The equation of state of the Hubbard model with correlated hopping on the triangular tube

Spin-½ electrons move on an infinite one-dimensional lattice with sites A, B and C in each cell. Each cell's bonds, with the far end's cell offset in brackets, are of two types:
  α (legs): A–A(1), B–B(1), C–C(1), with t = 1, κ = 0.8
  β (rungs): A–B, A–C, B–C, with t = 1.5, κ = 1.2
Each site has four bonds.

  H = Σ_bonds [−t T_ij + κ(X_ij + X_ji)] + Σ_sites U d_i,

with T_ij = Σ_σ (c†_iσ c_jσ + h.c.), n_i = n_i↑ + n_i↓, d_i = n_i↑ n_i↓ and X_ij = Σ_σ (c†_iσ c_jσ + h.c.) n_i,−σ. Here U = 3. Let e(n) be the ground-state energy per site at n electrons per site. What do bounds on it prove about the chemical potential, the charge gap at n = 1/3 and phase separation?

Bounds are rounded outwards (lower ones down, upper ones up), the lines' intercepts down and trial values Φ up; a tiny safety margin can shift even round values. Percentages come from the printed numbers.

Lower bounds come from Anderson's argument. In a symmetry-averaged state equivalent terms have equal means, so one cell of H − μ Σ n_i has the same mean as any cluster operator h with the same total coefficient for each type of term. That mean is at least the lowest level of h over all particle numbers. All sites are equivalent. The coefficients are optimized on the sites A0 B0 C0 A1, and then on A0 B0 C0 A1 B1 C1 A2 B2, there with T_ij and S_i·S_j allowed on further pairs (S_i the spin at i), in 11 s a point. Sites are named by position, so B1 is site B of cell 1. Upper bounds are from matrix-product states of bond dimension up to 56. The gap between the two is given relative to the energy that the upper bound gains over uncorrelated sites, filled at random so as to minimize just the on-site terms.

At n = 1/3, with sites numbered from 1 as listed, the coefficients on four sites, at μ = −2.07, round to
  h = −3 T_14 − 4.23(T_12 + T_13)/2 − 0.27 T_23 + 2 X_14 + 2.8 X_41 + 4.84(X_12 + X_13)/2 − 2.75(X_21 + X_31)/2 + 5.11(X_23 + X_32)/2 − 8.75 d_1 + 20.52(d_2 + d_3)/2 − 2.77 d_4 + 3.97 n_1 + 1.03(n_2 + n_3)/2 + 1.21 n_4.
With 0, 1, 2, … electrons the lowest levels are about 0.00, −2.240, −2.238, −2.242, −2.219, −1.84, −2.03, 5.69, 21.42. The proved minimum gives e ≥ [−2.2418 − 2.07]/3 ≥ −1.438. A separate certificate, not shown, has less rounded coefficients, and its own minimum over all particle numbers gives −1.437.

The table's other lower bounds, including all those on 8 sites, come from separate certificates that are not shown. Unless stated otherwise, what follows uses the better lower bound in each row. Each certificate holds at every density, as a line of slope μ below e(n).
n | lower bound, 4 sites | lower bound, 8 sites | upper bound | uncorrelated sites | gap | the better bound's line
1/6 | −0.834 | −0.788 | −0.745 | 0 | 5.8% | −0.147 − 3.846n
1/3 | −1.437 | −1.251 | −1.179 | 0 | 6.1% | −0.804 − 1.343n
1/2 | −1.701 | −1.273 | −1.221 | 0 | 4.3% | −1.596 + 0.645n
2/3 | −1.475 | −1.112 | −1.072 | 0 | 3.7% | −2.104 + 1.487n
5/6 | −1.109 | −0.813 | −0.761 | 0 | 6.8% | −2.377 + 1.876n
1 | −0.724 | −0.485 | −0.430 | 0 | 13% | −2.652 + 2.167n
4/3 | 0.053 | 0.302 | 0.330 | 1.000 | 4.2% | −2.973 + 2.456n
5/3 | 1.132 | 1.243 | 1.287 | 2.000 | 6.2% | −5.161 + 3.842n
11/6 | 1.999 | 2.026 | 2.052 | 2.500 | 5.8% | −7.755 + 5.335n
Exactly, e(0) = 0 and e(2) = 3.

Since e is convex, its slopes on either side of n lie between those of any chords to a lower and a higher density. The best chords give:
  n = 1/6: μ ≥ (−0.788 − 0)/(1/6) ≥ −4.73 and μ ≤ (−1.179 + 0.788)/(1/6) ≤ −2.34
  n = 1/3: μ ≥ (−1.251 + 0.745)/(1/6) ≥ −3.04 and μ ≤ (−1.221 + 1.251)/(1/6) ≤ 0.18
  n = 1/2: μ ≥ (−1.273 + 1.179)/(1/6) ≥ −0.57 and μ ≤ (−1.072 + 1.273)/(1/6) ≤ 1.21
  n = 2/3: μ ≥ (−1.112 + 1.221)/(1/6) ≥ 0.65 and μ ≤ (−0.430 + 1.112)/(1/3) ≤ 2.05
  n = 5/6: μ ≥ (−0.813 + 1.072)/(1/6) ≥ 1.55 and μ ≤ (0.330 + 0.813)/0.5 ≤ 2.29
  n = 1: μ ≥ (−0.485 + 1.072)/(1/3) ≥ 1.76 and μ ≤ (0.330 + 0.485)/(1/3) ≤ 2.45
  n = 4/3: μ ≥ (0.302 + 0.430)/(1/3) ≥ 2.19 and μ ≤ (1.287 − 0.302)/(1/3) ≤ 2.96
  n = 5/3: μ ≥ (1.243 − 0.330)/(1/3) ≥ 2.73 and μ ≤ (2.052 − 1.243)/(1/6) ≤ 4.86
  n = 11/6: μ ≥ (2.026 − 1.287)/(1/6) ≥ 4.43 and μ ≤ (3 − 2.026)/(1/6) ≤ 5.85
The charge gap at n = 1/3, the jump of the slope, is at most 0.18 + 3.04 = 3.22. Chords cannot show that it is positive.

If two densities coexist, e is linear between them. That rules out these pairs, and any that enclose them:
  0 and 1/3: mixed with weights 1/2 and 1/2, they have energy at least −0.626, but e(1/6) ≤ −0.745;
  1/6 and 1/2: mixed with weights 1/2 and 1/2, they have energy at least −1.031, but e(1/3) ≤ −1.179;
  1/3 and 2/3: mixed with weights 1/2 and 1/2, they have energy at least −1.182, but e(1/2) ≤ −1.221;
  1/2 and 5/6: mixed with weights 1/2 and 1/2, they have energy at least −1.043, but e(2/3) ≤ −1.072;
  2/3 and 4/3: mixed with weights 1/2 and 1/2, they have energy at least −0.405, but e(1) ≤ −0.430;
  1 and 5/3: mixed with weights 1/2 and 1/2, they have energy at least 0.379, but e(4/3) ≤ 0.330;
  4/3 and 11/6: mixed with weights 1/3 and 2/3, they have energy at least 1.451, but e(5/3) ≤ 1.287;
  5/3 and 2: mixed with weights 1/2 and 1/2, they have energy at least 2.121, but e(11/6) ≤ 2.052.

At a given μ the density minimizes e − μn. A line a + sn and a trial value Φ of e − μn then require a + (s − μ)n ≤ Φ.
  At μ = −2 the state with n = 1/3 reaches −0.512, so n ≥ (−0.512 + 0.147)/(−3.846 + 2) ≥ 0.19 and n ≤ (−0.512 + 1.596)/(0.645 + 2) ≤ 0.41.
  At μ = 0 the state with n = 1/2 reaches −1.221, so n ≥ (−1.221 + 0.804)/(−1.343) ≥ 0.31 and n ≤ (−1.221 + 1.596)/0.645 ≤ 0.59.
  At μ = 1.5 the state with n = 2/3 reaches −2.072, so n ≥ (−2.072 + 1.596)/(0.645 − 1.5) ≥ 0.55 and n ≤ (−2.072 + 2.377)/(1.876 − 1.5) ≤ 0.82.
  At μ = 3.5 the state with n = 5/3 reaches −4.546, so n ≥ (−4.546 + 2.973)/(2.456 − 3.5) ≥ 1.50 and n ≤ (−4.546 + 7.755)/(5.335 − 3.5) ≤ 1.75.